The hyperfine ground state of an organic radical with 27 nuclei

A spin 1/2, S₁, has H = Σ A S₁·I (model values, MHz) with 6 × ¹⁴N (I = 1, A = 50), 6 × ¹³C (I = 1/2, A = 15), 6 × ¹⁴N (I = 1, A = 2), 6 × ¹H (I = 1/2, A = 1), 2 × ¹⁴N (I = 1, A = −24) and 1 × ¹⁹F (I = 1/2, A = −40). Bound the lowest energy E₀.

Bounds are rounded outwards (lower ones down, upper ones up), term by term in the sums for δ. Errors come from the printed bounds.

E₀ is at least the sum of the minima of H's parts, and for spins a ≤ b a dot product lies between −a(b+1) and ab. Nucleus by nucleus, E₀ ≥ −6×50×(1/2)×(1 + 1) − 6×15×(1/2)×(1/2 + 1) − 6×2×(1/2)×(1 + 1) − 6×1×(1/2)×(1/2 + 1) − 2×24×(1/2)×1 − 40×(1/2)×(1/2) = −418.

Call the groups' total spins S₂ to S₇. A star of bonds has no sign problem, so by Perron–Frobenius the ground state has each at its largest size, K = 6×1 = 6 for S₂, 6×1/2 = 3 for S₃, 6×1 = 6 for S₄, 6×1/2 = 3 for S₅, 2×1 = 2 for S₆ and 1/2 for S₇. Lieb–Mattis gives its total spin, S = |6 + 3 + 6 + 3 − 2 − 1/2 − 1/2| = 15. The collinear state gives E₀ ≤ −(1/2)×(50×6 + 15×3 + 2×6 + 1×3 + 24×2 + 40×1/2) = −214, and group by group E₀ ≥ −50×(1/2)×(6 + 1) − 15×(1/2)×(3 + 1) − 2×(1/2)×(6 + 1) − 1×(1/2)×(3 + 1) − 24×(1/2)×2 − 40×(1/2)×(1/2) = −248.

Slice the couplings into nested layers, each with one coupling to a sum of spins S(…):
  35 S₁·S₂ ≥ −35×(1/2)×(6 + 1) = −122.5
  13 S₁·S(2,3) ≥ −13×(1/2)×(9 + 1) = −65
  S₁·S(2,3,4) ≥ −1×(1/2)×(15 + 1) = −8
  S₁·S(2,3,4,5) ≥ −1×(1/2)×(18 + 1) = −9.5
  −24 S₁·S₆ ≥ −24×(1/2)×2 = −24
  −40 S₁·S₇ ≥ −40×(1/2)×(1/2) = −10
So E₀ ≥ −239.

The negative couplings give at least −34, and the positive ones can be treated better. For spin 1/2 and A > 0 the ground state has every group up and the central spin down, mixed with single flip-flops. Its energy is −ΣAK/2 − δ, where the secular equation reads δ = Σ A²K/(2ΣAK + 2δ − A). Here 2ΣAK = 720 and A²K = 50²×6 = 15000, 15²×3 = 675, 2²×6 = 24, 1²×3 = 3. The right side falls with δ, so upper and lower bounds alternate, starting from half the largest A:
  δ ≤ 25 gives δ ≥ 15000/720 + 675/755 + 24/768 + 3/769 ≥ 20.83 + 0.89 + 0.03 + 0.003 = 21.753
  δ ≥ 21.753 gives δ ≤ 15000/713.506 + 675/748.506 + 24/761.506 + 3/762.506 ≤ 21.03 + 0.91 + 0.04 + 0.004 = 21.984
  δ ≤ 21.984 gives δ ≥ 15000/713.968 + 675/748.968 + 24/761.968 + 3/762.968 ≥ 21.009 + 0.901 + 0.031 + 0.003 = 21.944
  δ ≥ 21.944 gives δ ≤ 15000/713.888 + 675/748.888 + 24/761.888 + 3/762.888 ≤ 21.012 + 0.902 + 0.032 + 0.004 = 21.95
So E₀ ≥ −34 − (720/4 + 21.95) = −235.95.

From above, couple spins of sizes a and b to c (a ⊗ b → c), step by step. In a coupled state Sᵢ acts as gᵢS(X) (projection theorem), with g = 1 at first. Joining X to Y adds the energy G times the product S(X)·S(Y), where G = Σ A gᵢgⱼ over the bonds between them:
  Align S(1,7) to 1: g = 1/2, inner bonds −40×0.25 = −10.
  Align S(4,5) to 9: g = 1/3 for spin 3 and 2/3 for spin 6.
  S(1,7) with S₂, 1 ⊗ 6 → 5: product (30 − 2 − 42)/2 = −7, G = 50×(1/2) = 25, energy −175; g scales by (2 − 7)/30 = −1/6 and 7/6.
  S(1,2,7) with S₃, 5 ⊗ 3 → 8: product (72 − 30 − 12)/2 = 15, G = 15×(−1/12) = −1.25, energy −18.75; g scales by (30 + 15)/72 = 5/8 and 3/8.
  S(1,2,3,7) with S₆, 8 ⊗ 2 → 6: product (42 − 72 − 6)/2 = −18, G = −24×(−5/96) = 1.25, energy −22.5; g scales by (72 − 18)/42 = 9/7 and −2/7.
  S(1,2,3,6,7) with S(4,5), 6 ⊗ 9 → 15: product (240 − 42 − 90)/2 = 54, G = 2×(−15/224)×(2/3) + 1×(−15/224)×(1/3) = −25/224, energy −675/112.
So E₀ ≤ −10 − 175 − 18.75 − 22.5 − 675/112 < −232.27, with S = 15.

Diagonalizing 525 states certifies −235.43 ≤ E₀ ≤ −235.42 MHz. Measured from the upper end, and relative to the 21.42 that it gains below the collinear state, the errors are 852% for nuclei, 59% for groups, 17% for layers, 2.5% for δ and 15% for the coupled state. At total Sᶻ = 15, ⟨Sᶻ⟩ ≈ −0.429 for S₁, 5.700 for S₂, 2.949 for S₃, 5.995 for S₄, 2.999 for S₅, −1.775 for S₆ and −0.440 for S₇, which add up to it apart from rounding.